Raising a lower bound for paired electrons, a few operators at a time: 4 electrons in 4 orbitals of formic anhydride with its C4–O5 bond stretched to 2.95 Å

Formic anhydride (C₂H₂O₃, SMILES O=COC=O, with its heavy atoms numbered from the left), with its C4–O5 bond stretched from 1.18 to 2.95 Å. Bond lengths in Å: O3–C4 1.36. We keep 4 electrons in 4 localized RHF/6-31G orbitals, and freeze the other 34. Filled in the mean field: 1 = σ(O3–C4), 2 = sp(C4). Empty: 3 = p(C4), 4 = σ*(O3–C4).

We keep only the states in which every orbital is empty or holds a pair (seniority zero), so that each orbital is a pseudospin. Let b_p remove the pair from orbital p, and n_p = b_p†b_p. Operators on different orbitals commute, b_p b_p = 0 and b_p b_p† = 1 − n_p. Then H = Σ ε_p n_p + Σ_(p<q) [V_pq n_p n_q + K_pq (b_p†b_q + b_q†b_p)], where ε is the energy of a pair, V the repulsion of two pairs and K the exchange integral. It is defined by these rounded values, in millihartree, and any others are zero.
ε1 = −4738, ε2 = −3270, ε3 = −3095, ε4 = −2577
V12 = 1625, V13 = 1929, V14 = 2440, V23 = 1976, V24 = 1854, V34 = 2055
K12 = 14, K13 = 17, K14 = 172, K23 = 72, K24 = 46, K34 = 35

E₀ is the lowest energy of this H for 2 pairs. Leaving out states can only raise the energy, so a lower bound for this H is not one for the whole active space. ⟨H⟩ is linear in the moments, the expectation values of normal-ordered products. As H is real, we can take the state to be real, so that a product and its adjoint have the same moment. Minimizing ⟨H⟩ over all values of the moments that meet a chosen set of necessary conditions is a semidefinite program, and gives a lower bound (the moment or sum-of-squares hierarchy, or bootstrap).

The conditions that we impose are:
- Products of occupations have the moments of some probability distribution over determinants with 2 pairs. Any other moment has the box bounds ±0.5.
- The square O†O has ⟨O†O⟩ ≥ 0 for every real combination O of the operators in a chosen basis, so that their moment matrix ⟨A†B⟩ is positive semidefinite. The basis can hold products of b, b† and n on up to two orbitals. The matrix has a block for each change in the number of pairs: b (with nb), b† (with nb†), b†b (with 1, n and nn), bb and b†b†. A moment enters the program when it first appears in H or in a condition, so a larger basis can bring new unknowns. So we test a candidate on the known part of its matrix, leaving out the operators whose products with it are new moments.

This H is small enough to diagonalize, so we do that first. To make a trial state, we take the main kets of the exact lowest state, and optimize and round their amplitudes. This trial state, which we don't normalize, gives an upper bound. Its kets list the orbitals that hold a pair.
ψ = 200|1 2⟩ − 29|1 3⟩ − 14|2 4⟩ − 5|1 4⟩ + 2|3 4⟩ − |2 3⟩
Its energy is U ≈ −6407.004, and its correlation energy, counted from its first ket, is 24. The orbitals hold 1.99, 1.96, 0.04 and 0.01 electrons. By the gap we mean U minus the lower bound, and by a gain or loss a rise or fall of the lower bound. We also use E₀ to judge our progress and decide when to stop.

We start with these operators in the basis:
Block b†: b1†, b2†, b3†, b4†
The bound is then −6439.5.

At each step we look for single operators or small groups that would rule out the current minimizer, and shortlist them, mainly by cheap estimates that use ψ. We try each candidate by solving again, and keep the one that raises the bound most per operator. Those that we show or work through are picked afterwards: the winner, and a sample that favours large gains and violations. Choices are made before rounding, and ties or very near ties are broken arbitrarily. Gains, losses and computed bounds follow from the rounded gaps, so a very small gain or loss shows as zero. Moments, matrix entries, weights and other diagnostics are each rounded from unrounded values, so they can disagree in the last digits, or show as zero when small. Numbers are computed in floating point unless they are called proved. Proved bounds are rounded outwards, and the windows between them come from the printed numbers, as do percentages. By the minimizer we mean the optimal moments, taken near their analytic centre if they aren't unique.

The dual solution is a certificate: it writes ⟨H⟩ as the bound plus nonnegative terms, such as weighted squares. A term's slack is its value in ψ, so the slacks add up to the gap and show where the bound, or ψ, falls short. In a tight certificate, an operator's square can therefore have a large weight only if the operator nearly annihilates ψ. A certificate's split into squares isn't unique, so squares that we quote in different places can come from different splits.

Step 1. The gap is 32.5. We try 22 candidates, and show 7.
Terms with most slack, taking at most one from each block: 54(0.5 + ⟨b3†b4⟩) has 27.
(a) The minimizer has ⟨b3†b4⟩ = −0.5 (0.00 in ψ; coefficient 70 in ⟨H⟩, counting every term with this moment), ⟨n4⟩ = 0 and ⟨n3n4⟩ = 0. For O = n4b3† + 0.4 b4†,
⟨O†O⟩ = [⟨n4⟩ − ⟨n3n4⟩] + 0.16[1 − ⟨n4⟩] + 0.8⟨b3†b4⟩ = 0.00 + 0.16 − 0.40 = −0.24, against 0.17 in ψ.
Adding n4b3† would bring in the new moments ⟨n4b1†b3⟩ and ⟨n4b2†b3⟩, and constrain ⟨b3†b4⟩, whose box-bound term has slack 27.2. It gains 25.2.
(b) The minimizer has ⟨n3⟩ = 0.02. For O = n3b4† + n4b3†,
⟨O†O⟩ = [⟨n3⟩ − ⟨n3n4⟩] + [⟨n4⟩ − ⟨n3n4⟩] + 2⟨b3†b4⟩ = 0.02 + 0.00 − 1.00 = −0.98, against 0.03 in ψ.
Adding n3b4† and n4b3† would bring in 4 new moments, and constrain ⟨b3†b4⟩, whose box-bound term has slack 27.2. They gain 26.9, and separately they gain 16.6 and 25.2.
Gains from other candidates: the constant, n3 and b3†b4 → 26.9; the constant, b3†b4 and b4†b3 → 25.3; the constant, b4†b3 and n4 → 26.9; n3 and b3†b4 → 26.9; b3 and b4 → 26.9.
We keep n4b3†. The new certificate has n4b3† in the square of n4b3† + 0.07 b4†, with weight 406, and its cross terms with n4b3† supply 54 of the coefficient 70 of ⟨b3†b4⟩ in ⟨H⟩.

Step 2. The gap is 7.34. We try 22 candidates, and show 9.
Terms with most slack: the square of n4b3† + 0.75 b2† + 0.71 b1† + 0.2 b4† + … with weight 260 has 6.0.
(a) The minimizer has ⟨n4b1†b3⟩ = 0.006 (0.000 in ψ; coefficient 0 in ⟨H⟩) and ⟨b1†b4⟩ = −0.084 (−0.070 in ψ; coefficient 344 in ⟨H⟩). For A = n4, B = b1†b3 and C = b4†b1,
⟨A†A⟩ = ⟨n4⟩ = 0.004
⟨A†B⟩ = ⟨n4b1†b3⟩ = 0.0056, ⟨B†B⟩ = ⟨n3⟩ − ⟨n1n3⟩ = 0.003
⟨A†C⟩ = ⟨b1†b4⟩ = −0.084, ⟨B†C⟩ = 0, ⟨C†C⟩ = ⟨n1⟩ − ⟨n1n4⟩ = 0.99
So O = A − 0.6B + 0.1C has ⟨O†O⟩ = −0.0085, against 0.0018 in ψ.
Adding b1†b3, b4†b1 and n4 gains 2.92.
(b) The minimizer has ⟨b3†b4⟩ = −0.066 (0.00 in ψ; coefficient 70 in ⟨H⟩), ⟨n3⟩ = 0.03, ⟨n4⟩ = 0.00 and ⟨n3n4⟩ = 0. For O = n4b3† + 0.8 n3b4†,
⟨O†O⟩ = [⟨n4⟩ − ⟨n3n4⟩] + 0.64[⟨n3⟩ − ⟨n3n4⟩] + 1.6⟨b3†b4⟩ = 0.000 + 0.019 − 0.106 = −0.087, against 0.025 in ψ.
Adding n3b4† would bring in the new moments ⟨n3b1†b4⟩ and ⟨n3b2†b4⟩. It gains 1.72.
(c) The minimizer has ⟨n1⟩ = 0.99, ⟨n4⟩ = 0.004, ⟨n1n4⟩ = 0, ⟨b1†b3⟩ = 0.00, ⟨b1†b4⟩ = −0.08 and ⟨n4b1†b3⟩ = 0.01. For O = n4 + 0.8 b4†b3 + 0.1 b4†b1,
⟨O†O⟩ = ⟨n4⟩ + 0.64[⟨n3⟩ − ⟨n3n4⟩] + 0.01[⟨n1⟩ − ⟨n1n4⟩] + 1.6⟨b3†b4⟩ + 0.2⟨b1†b4⟩ + 0.16[⟨b1†b3⟩ − ⟨n4b1†b3⟩] = 0.004 + 0.019 + 0.010 − 0.106 − 0.016 − 0.002 = −0.091, against 0.020 in ψ.
Adding b4†b1, b4†b3 and n4 gains 3.66.
Gains from other candidates: the constant and b2†b4 → 1.23; n2 and b2†b4 → 1.24; n3 and b3†b4 → 1.72; b2, b3 and b4 → 3.81; n3b1† → 0.51; b1b4 and b3b4 → 1.79.
We keep n3b4†. The new certificate has n3b4† in the square of n4b3† + 0.07 n3b4†, with weight 406, and its cross terms with n3b4† supply 54 of the coefficient 70 of ⟨b3†b4⟩ in ⟨H⟩.

Step 3. The gap is 5.62. We try 22 candidates, and show 11.
(a) The minimizer has ⟨n4⟩ = 0.0002 (0.005 in ψ), ⟨b1†b4⟩ = −0.085 (−0.070 in ψ; coefficient 344 in ⟨H⟩) and ⟨n1⟩ = 0.99. For O = b4 + 0.1 b1,
⟨O†O⟩ = ⟨n4⟩ + 0.01⟨n1⟩ + 0.2⟨b1†b4⟩ = 0.0002 + 0.0099 − 0.0170 = −0.0069, against 0.0015 in ψ.
Adding b1 and b4 gains 1.77.
(b) The minimizer has ⟨n3⟩ = 0.0364 (0.021 in ψ), ⟨b2†b4⟩ = −0.091 (−0.02 in ψ; coefficient 92 in ⟨H⟩), ⟨n2⟩ = 0.9707, ⟨n2n3⟩ = 0.0072 and ⟨n3b2†b4⟩ = −0.003. For O = b2† − 0.9 n3b2† + 0.1 b4†,
⟨O†O⟩ = [1 − ⟨n2⟩] + 0.81[⟨n3⟩ − ⟨n2n3⟩] + 0.01[1 − ⟨n4⟩] − 1.8[⟨n3⟩ − ⟨n2n3⟩] + 0.2⟨b2†b4⟩ − 0.18⟨n3b2†b4⟩ = 0.0293 + 0.0237 + 0.0100 − 0.0526 − 0.0182 + 0.0005 = −0.0073, against 0.0059 in ψ.
Adding n3b2† would bring in the new moment ⟨n3b1†b2⟩. It gains 2.49.
Gains from other candidates: the constant and b1†b4 → 1.76; b3†b1 and b3†b4 → 1.76; b3†b2 and b3†b4 → 1.39; b4†b1 and n4 → 1.77; b2 and b4 → 1.41; n3b1† → 1.76; n4b1† → 1.77; n4b2† → 1.57; b1†b3† and b3†b4† → 1.76.
We keep n3b2†.

Step 4. The gap is 3.13. We try 22 candidates, and show 8.
Terms with most slack: 266⟨n2n4⟩ has 1.3; the square of n4b3† + 0.75 b1† + 0.35 n3b2† + 0.23 n3b4† + … with weight 130 has 1.2.
(a) The minimizer has ⟨n4⟩ = 0.001 (0.005 in ψ), ⟨b1†b4⟩ = −0.086 (−0.070 in ψ; coefficient 344 in ⟨H⟩) and ⟨n1n4⟩ = 0.001. For O = b1†b4 + 0.1,
⟨O†O⟩ = [⟨n4⟩ − ⟨n1n4⟩] + 0.01 + 0.2⟨b1†b4⟩ = 0.0000 + 0.0100 − 0.0172 = −0.0072, against 0.0010 in ψ.
Adding the constant and b1†b4 gains 1.98.
(b) The minimizer has ⟨n4⟩ = 0.0010 (0.005 in ψ) and ⟨n1⟩ = 0.99. For O = b4 + 0.1 b1,
⟨O†O⟩ = ⟨n4⟩ + 0.01⟨n1⟩ + 0.2⟨b1†b4⟩ = 0.0010 + 0.0099 − 0.0172 = −0.0063, against 0.0015 in ψ.
Adding b1 and b4 gains 1.60.
(c) The minimizer has ⟨n3⟩ = 0.0291 (0.021 in ψ), ⟨n1⟩ = 0.9926, ⟨n1n3⟩ = 0.0217 and ⟨n3b1†b4⟩ = −0.002. For O = b1† − 0.6 n3b1† + 0.1 b4†,
⟨O†O⟩ = [1 − ⟨n1⟩] + 0.36[⟨n3⟩ − ⟨n1n3⟩] + 0.01[1 − ⟨n4⟩] − 1.2[⟨n3⟩ − ⟨n1n3⟩] + 0.2⟨b1†b4⟩ − 0.12⟨n3b1†b4⟩ = 0.0074 + 0.0027 + 0.0100 − 0.0089 − 0.0172 + 0.0002 = −0.0058, against 0.0010 in ψ.
Adding n3b1† gains 2.07.
Gains from other candidates: n1 and b1†b4 → 1.99; b1, b2 and b4 → 2.00; n4b1† → 1.99; n4b2† → 0.03; b1†b3† and b3†b4† → 2.07.
We keep n3b1†.

Step 5. The gap is 1.063. We try 22 candidates, and show 9.
Terms with most slack: the square of n3b2† + 0.83 n4b3† + 0.79 n3b1† + 0.59 n3b4† + … with weight 64 has 0.90.
(a) The minimizer has ⟨n4b1†b3⟩ = 0.00097 (−0.0002 in ψ; coefficient 0 in ⟨H⟩), ⟨n1n4⟩ = 0.0009 and ⟨n3n4⟩ = 0. For O = b3b4 − 0.6 b1b4,
⟨O†O⟩ = ⟨n3n4⟩ + 0.36⟨n1n4⟩ − 1.2⟨n4b1†b3⟩ = 0.00000 + 0.00032 − 0.00116 = −0.00084, against 0.00061 in ψ.
Adding b1b4 and b3b4 gains 0.174.
(b) The minimizer has ⟨b3†b4⟩ = −0.012 (0.004 in ψ; coefficient 70 in ⟨H⟩), ⟨n2⟩ = 0.98, ⟨n3⟩ = 0.023, ⟨n4⟩ = 0.006, ⟨b2†b3⟩ = −0.148 and ⟨b2†b4⟩ = −0.030. For O = b3 + 0.9 b4 + 0.2 b2,
⟨O†O⟩ = ⟨n3⟩ + 0.81⟨n4⟩ + 0.04⟨n2⟩ + 1.8⟨b3†b4⟩ + 0.4⟨b2†b3⟩ + 0.36⟨b2†b4⟩ = 0.023 + 0.005 + 0.039 − 0.022 − 0.059 − 0.011 = −0.025, against 0.0056 in ψ.
Adding b2, b3 and b4 gains 0.779.
(c) The minimizer has ⟨b3†b4⟩ = −0.0118 (0.004 in ψ; coefficient 70 in ⟨H⟩), ⟨n1⟩ = 0.99, ⟨n4⟩ = 0.0061, ⟨b1†b3⟩ = −0.006 and ⟨b1†b4⟩ = −0.073. For O = b4 + 0.4 b3 + 0.1 b1,
⟨O†O⟩ = ⟨n4⟩ + 0.16⟨n3⟩ + 0.01⟨n1⟩ + 0.8⟨b3†b4⟩ + 0.2⟨b1†b4⟩ + 0.08⟨b1†b3⟩ = 0.0061 + 0.0037 + 0.0099 − 0.0094 − 0.0146 − 0.0005 = −0.0048, against 0.0075 in ψ.
Adding b1, b3 and b4 gains 0.418.
Gains from other candidates: b3†b1, n3 and b3†b4 → 0.398; b3†b2, n3 and b3†b4 → 0.757; b4†b2, b4†b3 and n4 → 0.760; n4b1 and n4b3 → 0.174; n1b3† → 0.186; n4b1† → 0.043.
We keep b2, b3 and b4. To see why b3 and b2 go together, note that b3|1 3⟩ = b2|1 2⟩. These kets have amplitudes −29 and 200 in ψ, so they cancel in b3 + 0.14 b2. Its square averages to 0.00005 in ψ, against 0.021 for b3 alone. The new certificate has b2 in the square of b3 + 0.31 b4 + 0.16 b2, with weight 90, and its cross terms with b2 supply 28 of the coefficient 144 of ⟨b2†b3⟩ in ⟨H⟩.

Step 6. The gap is 0.284. We try 22 candidates, and show 8.
(a) The minimizer has ⟨n3b2†b4⟩ = −0.0026 (0.0000 in ψ; coefficient 0 in ⟨H⟩), ⟨n2n3⟩ = 0.0002 and ⟨n3n4⟩ = 0. For O = b2b3 + b3b4,
⟨O†O⟩ = ⟨n2n3⟩ + ⟨n3n4⟩ + 2⟨n3b2†b4⟩ = 0.0002 + 0.0000 − 0.0052 = −0.0050, against 0.00002 in ψ.
Adding b2b3 and b3b4 gains 0.125.
(b) The minimizer has ⟨b3†b4⟩ = 0.0027 (0.0039 in ψ; coefficient 70 in ⟨H⟩), ⟨b2†b4⟩ = −0.0288 (−0.024 in ψ; coefficient 92 in ⟨H⟩), ⟨n1⟩ = 0.99, ⟨n2⟩ = 0.978, ⟨n3⟩ = 0.0217, ⟨n4⟩ = 0.0057, ⟨b1†b2⟩ = 0.003, ⟨b1†b3⟩ = −0.008, ⟨b1†b4⟩ = −0.072 and ⟨b2†b3⟩ = −0.1440. For O = b4 + 0.8 b3 + 0.15 b2 + 0.1 b1,
⟨O†O⟩ = ⟨n4⟩ + 0.64⟨n3⟩ + 0.0225⟨n2⟩ + 0.01⟨n1⟩ + 1.6⟨b3†b4⟩ + 0.3⟨b2†b4⟩ + 0.2⟨b1†b4⟩ + 0.24⟨b2†b3⟩ + 0.16⟨b1†b3⟩ + 0.03⟨b1†b2⟩ = 0.0515 (diagonal) − 0.0545 (cross terms) = −0.0030, against 0.00079 in ψ.
Adding b1 gains 0.198.
Gains from other candidates: n1 and b1†b4 → 0.058; b2†b4 and n2n3 → 0.091; b1 and n3b2 → 0.265; b1, n3b2 and n3b4 → 0.265; n3b2 → 0.077; n3b2 and n3b4 → 0.126.
We keep b1. Note that b4|2 4⟩ = b1|1 2⟩. These kets have amplitudes −14 and 200 in ψ, so they cancel in b4 + 0.07 b1. Its square averages to 0.00061 in ψ, against 0.0055 for b4 alone. The new certificate has b1 in the square of b4 + 0.07 b1 + 0.07 b3 + 0.04 b2, with weight 1297, and its cross terms with b1 supply 187 of the coefficient 344 of ⟨b1†b4⟩ in ⟨H⟩.

Step 7. The gap is 0.086. We try 22 candidates, and show 9.
Terms with most slack: the square of b4 + 0.22 b3 + 0.07 b1 + 0.06 b2 with weight 1165 has 0.026; the square of n3b1† + 0.16 n3b2† + 0.09 n3b4† + 0.03 b3† with weight 780 has 0.026.
(a) The minimizer has ⟨n3b2†b4⟩ = −0.0020 (0.0000 in ψ; coefficient 0 in ⟨H⟩), ⟨n1⟩ = 0.99, ⟨n4⟩ = 0.0058, ⟨n2n3⟩ = 0, ⟨b1†b4⟩ = −0.071 and ⟨n3b1†b2⟩ = 0.001. For O = n3b2 + 0.8 b4 + 0.06 b1,
⟨O†O⟩ = ⟨n2n3⟩ + 0.64⟨n4⟩ + 0.0036⟨n1⟩ + 1.6⟨n3b2†b4⟩ + 0.12⟨n3b1†b2⟩ + 0.096⟨b1†b4⟩ = 0.0000 + 0.0037 + 0.0036 − 0.0032 + 0.0001 − 0.0068 = −0.0026, against 0.00044 in ψ.
Adding n3b2 gains 0.067.
(b) The minimizer has ⟨n3b2†b4⟩ = −0.0020 (0.0000 in ψ; coefficient 0 in ⟨H⟩) and ⟨b2†b4⟩ = −0.0264 (−0.0244 in ψ; coefficient 92 in ⟨H⟩). For A = n4b2†, B = n4b3†, C = n3b4† and D = b4†,
⟨A†A⟩ = ⟨n4⟩ − ⟨n2n4⟩ = 0.000828
⟨A†B⟩ = ⟨n4b2†b3⟩ = −0.00111, ⟨B†B⟩ = ⟨n4⟩ − ⟨n3n4⟩ = 0.0056
⟨A†C⟩ = ⟨n3b2†b4⟩ = −0.00205, ⟨B†C⟩ = ⟨b3†b4⟩ = 0.0045, ⟨C†C⟩ = ⟨n3⟩ − ⟨n3n4⟩ = 0.020
⟨A†D⟩ = ⟨b2†b4⟩ = −0.0264, ⟨B†D⟩ = ⟨b3†b4⟩ = 0.004, ⟨C†D⟩ = ⟨n3⟩ − ⟨n3n4⟩ = 0.020, ⟨D†D⟩ = 1 − ⟨n4⟩ = 0.994
So O = A + 0.1B + 0.04C + 0.025D has ⟨O†O⟩ = −0.000073, against 0.00015 in ψ.
Adding n4b2† would bring in the new moments ⟨n4b1†b2⟩ and ⟨n3n4b1†b2⟩. It gains 0.002.
Gains from other candidates: the constant, b2†b4 and n2n3 → 0.066; n2, b2†b4 and n2n3 → 0.066; b2†b4 and n2n3 → 0.056; n3b4 → 0.060; n4b1† → 0.047; n2b4† → 0.066; b2b3 and b3b4 → 0.066.
We keep n3b2.

With 9 operators added, the bound is −6407.023 and the gap is 0.019. We stop here, because little is left to gain in this way.

Gains from completing one block: b†b → 0.006; b → 0.006; b† → 0.006; bb → 0.006; b†b† → 0.000.
Putting every allowed operator into the basis would leave a gap of 0.013.

To see which of the first 6 choices still matter, we take each out of the final basis in turn:
operators | gain when added | loss if removed now
n4b3† | 25.2 | 0.000
n3b4† | 1.72 | 0.000
n3b2† | 2.49 | 0.049
n3b1† | 2.07 | 0.492
b2, b3, b4 | 0.779 | 1.044
b1 | 0.198 | 0.188

For a proof in whole numbers, we take the conditions that we chose, and leave out operators or split blocks wherever that loses little. We then search for whole numbers near their sum-of-squares certificate for 20⟨H⟩, by lattice reduction and simulated annealing. Each Gram matrix Z below is given by its lower triangle. It is positive semidefinite, since in Gaussian elimination every pivot is positive, and so Σ Z_AB ⟨A†B⟩ ≥ 0.

b4: 7797
b3: 700 1566
n3b2: 745 −552 527
b2: 309 246 −61 44
b1: 558 56 49 23 40
Pivots: 7797, 1503, 201, 0.06, 0.02

b1†: 40262
n3b2†: −2099 31513
b2†: 257 −22916 22549
n3b1†: −2883 −5613 7663 3425
b4†: 2882 −745 611 0 222
b3†: −14 1194 0 298 0 175
Pivots: 40262, 31404, 5845, 91, 0.04, 0.003

Subtract the averages of all these from 20⟨H⟩. For example, these coefficients of 20⟨H⟩ split as follows:
⟨b1†b3⟩: 680 = 112 (b) + 568 (b†)
⟨b1†b4⟩: 6880 = 1116 (b) + 5764 (b†)
⟨b2†b3⟩: 2880 = 492 (b) + 2388 (b†)
⟨b2†b4⟩: 1840 = 618 (b) + 1222 (b†)
⟨b3†b4⟩: 1400 = 1400 (b)
The part of the remainder that has only occupations is −63208 − 54538⟨n1⟩ − 42895⟨n2⟩ − 46631⟨n3⟩ − 59115⟨n4⟩ + 32500⟨n1n2⟩ + 36239⟨n1n3⟩ + 48800⟨n1n4⟩ + 24796⟨n2n3⟩ + 37080⟨n2n4⟩ + 41100⟨n3n4⟩.
Its values on determinants are −128141 on n1n2, −128138 on n1n3, −128138 on n2n4, −128061 on n1n4, −127938 on n2n3 and −127854 on n3n4.
Every other moment cancels.
So E₀ ≥ −128141/20. The computed bound was −6407.023, so this shorter proof gives up 0.027.

With the trial state, we have proved −6407.050 ≤ E₀ ≤ −6407.003, a window of 0.047, or 0.20% of ψ's correlation energy. Our earlier diagonalization gave E₀ ≈ −6407.017, so the lower bound is off by 0.033 and the upper by 0.014.